Ground state of 4 logarithmic charges on the real line beside 1 fixed charge

4 classical unit charges move on the real line, with the pair energy −ln|x − x′|. Each also has the energy U(x) = x²/2 − (3/2)x − 3 ln|x|, from a displaced harmonic trap and a charge 3 fixed at 0. Find the lowest energy E₀, and how many charges lie on each side of 0.

Bounds, including the cost of any other n, are rounded outwards (lower ones down, upper ones up). Gaps come from the printed bounds.

With the order fixed, and the number n of charges left of 0, every term is convex, so the energy lies above its tangent plane and a stationary point is that sector's minimum. Following Stieltjes, let y = Π(x − x_i). The force on x_i from the other mobile charges is y″/(2y′), and must equal U′ = x − 3/2 − 3/x. So xy″ + (−2x² + 3x + 6)y′ vanishes at all 4 zeros of y, and is a multiple of y. The leading power fixes the factor as −8x + λ, with λ still free.

Moving −8xy to the left leaves a tridiagonal eigenvalue problem for λ:
1 ↦ 8x
x ↦ 6x² + 3x + 6
x² ↦ 4x³ + 6x² + 14x
x³ ↦ 2x⁴ + 9x³ + 24x²
x⁴ ↦ 12x⁴ + 36x³
The leading minors of λ minus this matrix, by the three-term recursion, are
λ
λ² − 3λ − 48
λ³ − 9λ² − 114λ + 288
λ⁴ − 18λ³ − 129λ² + 1602λ + 2016
λ⁵ − 30λ⁴ + 15λ³ + 3798λ² − 9000λ − 44928

The last has 5 real roots. Each gives a y with a different n, as isolating its zeros in interval arithmetic shows, so every sector is covered. Σx and E use the unrounded zeros.
λ | Σx | zeros | n | E, at least
−10.107 | 11.054 | 1.446, 2.295, 3.164, 4.149 | 0 | −12.445844
−2.508 | 7.254 | −1.389, 1.881, 2.857, 3.905 | 1 | −11.5838
5.471 | 3.264 | −1.793, −0.956, 2.42, 3.593 | 2 | −7.3888
13.999 | −1 | −2.106, −1.324, −0.703, 3.133 | 3 | 0.1926
23.144 | −5.572 | −2.377, −1.624, −1.03, −0.541 | 4 | 11.4154
Each sector attains its E, so −12.445844 ≤ E₀ ≤ −12.445843, with n = 0. Any other n costs at least 0.86 more. For n = 0, y ≈ x⁴ − 11.05x³ + 43.80x² − 73.37x + 43.55.

Cluster bounds, for comparison. Averaging over all subsets of m charges, E is 12/(m(m − 1)) times the mean energy of a subset in the weaker field tU, with t = (m − 1)/3. The same equation gives a subset's minimum. The last column is the gap per pair, relative to the unit coupling.
m | t | best positions | minimum | factor | lower bound | gap
2 | 1/3 | 1.743, 3.773 | −2.47058 | 6 | −14.824 | 40%
3 | 2/3 | 1.549, 2.722, 4.015 | −6.62018 | 2 | −13.241 | 13%